Bottom of the lowest band, from local energies, in a body-centred tetragonal lattice with space group I4₁22

A particle in the infinite continuum has H = −∇² + V, where

V = 1.5 C₁ − 3 C₂
C₁ = cos x cos z + cos x sin z + cos y cos z − cos y sin z
C₂ = sin x sin y

The coordinates are the phases bᵢ·r of the conventional cell's reciprocal basis, so ∇² = ∂x² + ∂y² + 0.75∂z², with energies in units of ħ²b₁²/2m. Reciprocal vectors G = (h, j, l) have integer entries with h + j + l even, and |G|² = h² + j² + 0.75l². Bound the least energy E₀, which is measured from V's mean.

Bounds are rounded outwards (lower ones down, upper ones up). Percentages come from the printed numbers.

Term by term V ≥ −(1.5×4 + 3×1) = −9, and subdividing the cell proves V ≥ v = −3.76. To improve on E₀ ≥ −3.76, write H = (∇ + ∇S)†·(∇ + ∇S) + ε, with S real and periodic. Here ε = V + ∇²S − |∇S|² is the local energy of exp(−S). The first term is nonnegative and annihilates exp(−S), so min ε ≤ E₀ ≤ max ε (Barta).

Build S from C₁ and C₂. Each symmetrized wave C below has −∇²C = tC, so its coefficient in ∇Cᵢ·∇Cⱼ is that in CᵢCⱼ times (tᵢ + tⱼ − t)/2.

wave | t | size at most
C₁ | 1.75 | 4
C₂ | 2 | 1
C₃ = cos 2x + cos 2y | 4 | 2
C₄ = cos x cos y cos 2z | 5 | 1
C₅ = cos(2x + y) cos z − cos(2x − y) sin z + cos(x + 2y) cos z + cos(x − 2y) sin z | 5.75 | 4
C₆ = cos(2x + y) sin z − cos(2x − y) cos z − cos(x + 2y) sin z − cos(x − 2y) cos z | 5.75 | 4
C₇ = cos 2x sin 2z − cos 2y sin 2z | 7 | 2
C₈ = cos 2x cos 2y | 8 | 1

C₁² = 1 + (1/2) C₃ + 2 C₄ + (1/2) C₇, so |∇C₁|² = 7/4 − (1/8) C₃ − (3/2) C₄ − (7/8) C₇
C₁C₂ = −(1/4) C₅ − (1/4) C₆, so ∇C₁·∇C₂ = (1/4) C₅ + (1/4) C₆
C₂² = 1/4 − (1/4) C₃ + (1/4) C₈, so |∇C₂|² = 1/2 − (1/2) C₈

For S = s₁C₁ + s₂C₂, ε has mean −1.75 s₁² − 0.5 s₂², and its terms include C₁ times 1.5 − 1.75 s₁ and C₂ times −3 − 2 s₂.

The coefficients 6/7 and −1.5 would make ∇²S cancel V. Tuned for a term-by-term estimate, S = 0.67 C₁ gives
ε = −0.785575 + 0.3275 C₁ − 3 C₂ + 0.0561125 C₃ + 0.67335 C₄ + 0.3927875 C₇.
The waves add up to at most 5.882 in size, so E₀ ≥ −6.67, which is no better than v.

Tuned for the true minimum, S = 0.43 C₁ − 0.81 C₂ gives
ε = −0.651625 + 0.7475 C₁ − 1.38 C₂ + 0.0231125 C₃ + 0.27735 C₄ + 0.17415 C₅ + 0.17415 C₆ + 0.1617875 C₇ + 0.32805 C₈.
Subdivision proves −1.92 ≤ ε ≤ 1.8 everywhere.

Since min ε is concave in S, it can be maximized numerically, and then proved by subdivision. The listed waves join S in order of their terms' sizes in the last ε above. The shortfall is measured from the upper end of −1.5471 ≤ E₀ ≤ −1.5470, which Ritz's method and a Schur complement give in 667 fully symmetric functions (the ground state is positive, so it has that symmetry).

waves in S | rounded coefficients of C₁, C₂ | E₀ ≥ | relative shortfall | time
C₁ and C₂ | 0.43, −0.81 | −1.916 | 24% | 0.1 s
+ C₅, C₆ | 0.41, −0.78 | −1.880 | 22% | 1.1 s
+ C₃, C₄, C₇, C₈ | 0.55, −1.0 | −1.626 | 5.1% | 0.5 s
+ 8 more from the previous row's ε | 0.58, −1.1 | −1.599 | 3.4% | 0.8 s
+ 16 more from the previous row's ε | 0.61, −1.2 | −1.562 | 0.97% | 1.6 s

Add one wave to C₁ and C₂ and optimize again. C₅ with a rounded coefficient of −0.015 gives E₀ ≥ −1.885 (removing 8.4% of the shortfall), C₇ with 0.011 gives −1.824 (25%) and C₈ with 0.028 gives −1.774 (38%). C₃, C₄ and C₆ each remove little or nothing.

Second-order perturbation theory gives −1.5²×1/1.75 − 3²×(1/4)/2 ≈ −2.411, which is provably too low, by about 56% of |E₀|.